Exactly solvable pieces for the spin-3/2 Heisenberg model on the square-kagome lattice with the diameters of its octagons, J = (1/2, 3/4, 1, 1/2)

Spins 3/2 sit on the infinite square-kagome lattice with the diameters of its octagons. Its 2D cell has six sites (A1, A2, B1 to B4), and B3(0,1) is B3 shifted by (0,1) cells. Each cell's 16 bonds form four symmetry classes:
class 1, J₁ = 1/2: A1–B1, A1–B2, A1–B3(0,1), A1–B4(0,1), A2–B1, A2–B2(−1,0), A2–B3, A2–B4(−1,0) (making a connected net)
class 2, J₂ = 3/4: B1–B2, B1–B3, B2–B4, B3–B4 (making squares)
class 3, J₃ = 1: A1–A1(1,0), A2–A2(0,1) (diameters, making chains)
class 4, J₄ = 1/2: B1–B4(−1,1), B2–B3(1,1) (diameters, making dimers)
H = Σ J Sᵢ·Sⱼ counts each bond once, with ħ = 1. Bound the ground-state energy per site, e.

Decimal bounds are rounded outwards (lower ones down, upper ones up). Gaps and percentages come from the printed numbers.

Let cₖ be the mean of ⟨S·S⟩ over class k. The classes have 4/3, 2/3, 1/3 and 1/3 bonds per site, so e = (2/3)c₁ + (1/2)c₂ + (1/3)c₃ + (1/6)c₄. An operator inequality on a small piece, averaged over its symmetry copies, constrains c₁, c₂, c₃ and c₄ in any state. Minimizing e under such constraints gives a lower bound. A piece's sites are numbered as listed, and a sum of spins shares its letter with its quantum number.

Single bonds allow −15/4 ≤ c₁, c₂, c₃, c₄ ≤ 9/4, so e ≥ −25/4, with the optimum c = (−15/4, −15/4, −15/4, −15/4).

Stars.
(a) On the four-arm star {A1, B1, B2, A1(1,0), A1(−1,0)}, K = S₂+S₃+S₄+S₅ and T = S₁+K give S₁·K = (1/2)T(T+1) − (1/2)K(K+1) − 15/8, with minimum −21/2 at (K, T) = (6, 9/2) (next −9 at (5, 7/2), then −15/2 at (4, 5/2)). Its bonds 1–2, 1–3 (class 1) and 1–4, 1–5 (class 3) give 2c₁ + 2c₃ ≥ −21/2, which the last optimum's −15 violates.
(b) The four-arm star {B1, A1, A2, B2, B3} has the levels of (a). Its bonds 1–2, 1–3 (class 1) and 1–4, 1–5 (class 2) give 2c₁ + 2c₂ ≥ −21/2, which the last optimum's −15 violates.
(c) The four-arm star {B1, A1, B2, B3, B4(−1,1)} has the levels of (a). Its bonds 1–2 (class 1), 1–3, 1–4 (class 2) and 1–5 (class 4) give c₁ + 2c₂ + c₄ ≥ −21/2, which the last optimum's −15 violates.
By (a), (b) and (c), e = (1/6)(2c₁ + 2c₃) + (1/12)(2c₁ + 2c₂) + (1/6)(c₁ + 2c₂ + c₄) ≥ −7/4 − 7/8 − 7/4 = −35/8, now at c = (−9/4, −3, −3, −9/4).

Simplices.
(d) On the triangle {A1, B1, B2}, T = S₁+S₂+S₃ gives S₁·S₂ + S₁·S₃ + S₂·S₃ = (1/2)T(T+1) − 45/8, with minimum −21/4 at T = 1/2 (next −15/4 at 3/2, then −5/4 at 5/2). Its bonds 1–2, 1–3 (class 1) and 2–3 (class 2) give 2c₁ + c₂ ≥ −21/4, which the last optimum's −15/2 violates.
The new optimum also rests on pieces of an earlier kind.
(e) On the two-arm star {A1, A1(1,0), A1(−1,0)}, K = S₂+S₃ and T = S₁+K give S₁·K = (1/2)T(T+1) − (1/2)K(K+1) − 15/8, with minimum −6 at (K, T) = (3, 3/2) (next −9/2 at (2, 1/2), then −7/2 at (3, 5/2)). Its two bonds of class 3 give 2c₃ ≥ −6, which the last optimum's −6 just meets.
(f) The two-arm star {B1, B2, B4(−1,1)} has the levels of (e). Its bonds 1–2 (class 2) and 1–3 (class 4) give c₂ + c₄ ≥ −6, which the last optimum's −21/4 satisfies.
By (e), (f) and (d), e = (1/6)(2c₃) + (1/6)(c₂ + c₄) + (1/3)(2c₁ + c₂) ≥ −1 − 1 − 7/4 = −15/4, now at c = (−3/2, −9/4, −3, −15/4).

Complete multipartite pieces gain nothing, as c = (−3/2, −9/4, −3, −15/4) still satisfies both inequalities kept for these pieces: 2c₁ + c₃ + c₄ ≥ −12, from equal weights on the square {A1, B1(1,0), A1(1,0), B4(0,1)} (opposite corners first); and 4c₂ ≥ −12, from equal weights on the square {B1, B4, B2, B3} (opposite corners first).

Pieces with weighted inner bonds.
(g) On the 5-site piece {A1, A1(1,0), A1(−1,0), B1, B2}, K = S₄+S₅, L = S₂+S₃+K and T = S₁+L give 2S₁·L + 3S₄·S₅ = T(T+1) − L(L+1) + (3/2)K(K+1) − 15, with minimum −93/4 at (K, L, T) = (0, 3, 3/2) and (1, 4, 5/2) (next −81/4). Its bonds 1–4, 1–5 (class 1), 4–5 (class 2) and 1–2, 1–3 (class 3), counted with their weights, give 4c₁ + 3c₂ + 4c₃ ≥ −93/4, which the last optimum's −99/4 violates.
(h) On the 5-site piece {A1, A1(1,0), A1(−1,0), B1, B2}, K = S₄+S₅, L = S₂+S₃+K and T = S₁+L give 4S₁·L + 3S₄·S₅ = 2T(T+1) − 2L(L+1) + (3/2)K(K+1) − 75/4, with minimum −153/4 at (K, L, T) = (1, 4, 5/2) and (2, 5, 7/2) (next −141/4 at (0, 3, 3/2) and (3, 6, 9/2)). Its bonds 1–4, 1–5 (class 1), 4–5 (class 2) and 1–2, 1–3 (class 3), counted with their weights, give 8c₁ + 3c₂ + 8c₃ ≥ −153/4, which the last optimum's −171/4 violates.
(i) The 5-site piece {B1, B3, B4(−1,1), A1, B2} has the levels of (h). Its bonds 1–4, 4–5 (class 1), 1–2, 1–5 (class 2) and 1–3 (class 4), counted with their weights, give 7c₁ + 8c₂ + 4c₄ ≥ −153/4, which the last optimum's −87/2 violates.
(j) On the 6-site piece {B1, B4(−1,1), A1, B2, A2, B3}, K = S₃+S₄, L = S₅+S₆, M = S₂+K+L and T = S₁+M give 2S₁·M + S₅·S₆ + S₃·S₄ = T(T+1) − M(M+1) + (1/2)L(L+1) + (1/2)K(K+1) − 45/4, with minimum −21 at (K, L, M, T) = (2, 2, 11/2, 4), (2, 3, 13/2, 5) and (3, 3, 15/2, 6) (next −20 at (1, 2, 9/2, 3) and (1, 3, 11/2, 4)), up to swapping like groups of sites. Its bonds 1–3, 1–5, 3–4, 5–6 (class 1), 1–4, 1–6 (class 2) and 1–2 (class 4), counted with their weights, give 6c₁ + 4c₂ + 2c₄ ≥ −21, which the last optimum's −51/2 violates.
By (g), (h), (i) and (j), e = (1/36)(4c₁ + 3c₂ + 4c₃) + (1/36)(8c₁ + 3c₂ + 8c₃) + (1/30)(7c₁ + 8c₂ + 4c₄) + (1/60)(6c₁ + 4c₂ + 2c₄) ≥ −31/48 − 17/16 − 51/40 − 7/20 = −10/3, now at c = (−3/4, −11/4, −3, −11/4).

Trial states give upper bounds.
Point the spins in a plane, with A1 at 0°, A2 at 90°, B1 at 225°, B2 at 135°, B3 at 315°, B4 at 45°, and turn them by 180° and 180° per cell along the two axes. Then c₁ = (9/4)cos 135°, c₂ = (9/4)cos 90°, c₃ = (9/4)cos 180° and c₄ = (9/4)cos 180°, so e ≤ −2.1856.
Put B1 and B3 down and A1, A2, B2 and B4 up, reversing with each step along the first or second axis. Then 6 of 8, 2 of 4, 2 of 2 and 2 of 2 bonds are antiparallel, so c = (−9/8, 0, −9/4, −9/4) and e ≤ −15/8 = −1.875.
On each antiparallel bond, with i up and j down, now apply exp(−2iθ SˣᵢSʸⱼ), and write s = sin θ, u = cos θ. These gates commute, and a partner of spin S shortens a site's mean spin by u^(2S). Summing 2S over a site's partners gives m = 12 (A1, B1, B4), 18 (A2) and 9 (B2, B3). With g = uᵐ⁻¹, a gated bond's ⟨S·S⟩ is multiplied by gᵢgⱼ + s(gᵢ + gⱼ), and any other's by u^(2S) for each partner that its ends don't share:
  c₁ = (9/16)u¹⁵ − (9/16)u²² − (9/16)u²⁵ − (9/16)u²⁸ − (9/16)su⁸ − (27/16)su¹¹ − (9/8)su¹⁷
  c₂ = (9/8)u¹⁵ − (9/8)u¹⁹ − (9/8)su⁸ − (9/8)su¹¹
  c₃ = −(9/8)u²² − (9/8)u³⁴ − (9/4)su¹¹ − (9/4)su¹⁷
  c₄ = −(9/8)u¹⁶ − (9/8)u²² − (9/4)su⁸ − (9/4)su¹¹
At s = 0.1, c ≈ (−1.2837, −0.1938, −2.3750, −2.4744) and e ≤ −2.1567.

Each row keeps the pieces above it, except in the last column. Gaps run from the exact fractions above to the −2.1856 of the coplanar state, relative to its magnitude.
pieces added | inequalities kept for these pieces (the strongest for each left side) | e ≥ | gap | e ≥ from these and single bonds
single bonds | 8 | −6.2500 | 186% | −6.2500
stars | 18 | −4.3750 | 100% | −4.3750
simplices | 1 | −3.7500 | 72% | −4.2500
complete multipartite pieces | 2 | −3.7500 | 72% | −5.3750
pieces with weighted inner bonds | 66 | −3.3334 | 53% | −3.3334
The last column also rests on:
  for simplices, e = (1/6)c₂ + (1/3)c₃ + (1/6)c₄ + (1/3)(2c₁ + c₂) ≥ −5/8 − 5/4 − 5/8 − 7/4 = −17/4
  for complete multipartite pieces, e = (1/3)c₁ + (1/6)c₃ + (1/6)(2c₁ + c₃ + c₄) + (1/8)(4c₂) ≥ −5/4 − 5/8 − 2 − 3/2 = −43/8
Of the inequalities kept in all rows together, 75 aren't printed above, as no bound in the table needs them.

So −3.3334 ≤ e ≤ −2.1856. The coplanar state, with c ≈ (−1.5910, 0, −2.25, −2.25), leaves slack 7.8860 in (g), 7.5220 in (h), 18.1130 in (i) and 6.9540 in (j). Multiplied by 1/36, 1/36, 1/30 and 1/60, that is 19%, 18%, 53% and 10% of the gap of 1.1478. With e ≤ −2.1856, single bonds and the lettered inequalities force c₁ ≤ 1.597; −3.000 ≤ c₃ ≤ 0.944.